Stability against breakup of charges (+3, −3, +1, −1) of masses (∞, 1.5, 1, 1)

Four point charges move in continuous three-dimensional space, with H = Σ pᵢ²/2mᵢ + Σᵢ<ⱼ qᵢqⱼ/rᵢⱼ and ħ = 1. Particles 1 to 4 have charges +3, −3, +1, −1 and masses ∞, 1.5, 1, 1. E is the bottom of the spectrum. Labels such as 12 name groups of particles. Is there a bound state, and by how much?

All bounds are rounded outwards (lower ones down, upper ones up). Percentages come from the printed numbers and, except the first trial function's, are rounded down.

By the HVZ theorem the continuum starts at the lowest breakup into two fragments. A trial energy proves binding only against lower bounds on those. A fragment with no attraction counts as 0, and a pair with attraction −g/r and ν = 1/mᵢ + 1/mⱼ has −g²/(2ν). Triples are bounded below by a verified local energy (Barta) or by their pairs. Upper bounds come from Gaussians or from their own breakups. Rounded outwards:
12: g = 9, ν = 2/3, energy −60.75
14: g = 3, ν = 1, energy −4.5
23: g = 3, ν = 5/3, energy −2.7
34: g = 1, ν = 2, energy −0.25
123: [−60.83904, −60.75000], not shown to be below its pair 12
124: [−60.89024, −60.75000], not shown to be below its pair 12
134: [−4.50580, −4.50000], not shown to be below its pair 14
234: [−2.70310, −2.70000], not shown to be below its pair 23

The breakups are:
fragments | their charges | energy
12 + 34 | 0, 0 | −61
124 + 3 | −1, +1 | [−60.89024, −60.75000]
123 + 4 | +1, −1 | [−60.83904, −60.75000]
14 + 23 | +2, −2 | −7.2
134 + 2 | +3, −3 | [−4.50580, −4.50000]
234 + 1 | −3, +3 | [−2.70310, −2.70000]
13 + 24 | +4, −4 | 0
The lowest is 12 + 34.

A first trial function is exp(−Σ aᵢⱼrᵢⱼ²), with a₁₂ = 52, a₁₄ = 0.017, a₂₃ = 0.0062, a₃₄ = 0.066 and the rest zero. Its kinetic energy is (3/2)Σaν ≈ (3/2)(52 × 2/3 + 0.017 × 1 + 0.0062 × 5/3 + 0.066 × 2) ≈ 52.2. Each ⟨1/r⟩ is √(8/(πΩ)), where Ω is the pair's resistance in a network of conductances aᵢⱼ: Ω₁₂ = 0.01923, Ω₁₃ = 50.72, Ω₁₄ = 44.12, Ω₂₃ = 50.72, Ω₂₄ = 44.13, Ω₃₄ = 14.18. The potential energy is −9 × 11.51 + 3 × 0.2241 − 3 × 0.2402 − 3 × 0.2241 + 3 × 0.2402 − 0.4238 ≈ −104.0. The total, about −51.8, is 15% short of −61.00000.

Sums of such Gaussians, with every aᵢⱼ locally optimized as a random search adds terms, under a growing cap on their widths, give in ball arithmetic the upper bounds U. Margins are relative, and rounded down.
Gaussians | U | margin below −61.00000 | seconds
1 | −51.777 | −15.2% | 0.08
3 | −60.594 | −0.666% | 0.3
8 | −60.968 | −0.0525% | 0.9
20 | −60.99842 | −0.00260% | 2.2
60 | −60.99990 | −1.64×10⁻⁴% | 4.4
200 | −60.99992 | −1.32×10⁻⁴% | 11
With one Gaussian, this search's gain over the function above is lost in the rounding.

The best U stays 8.0×10⁻⁵ above the fragments' upper bound, with ⟨r₂₃⟩ = 80 in the last trial state. So no binding is found, though these bounds don't exclude it. A separate splitting of H into triples gives E ≥ −61.13, so the binding energy is at most 0.130.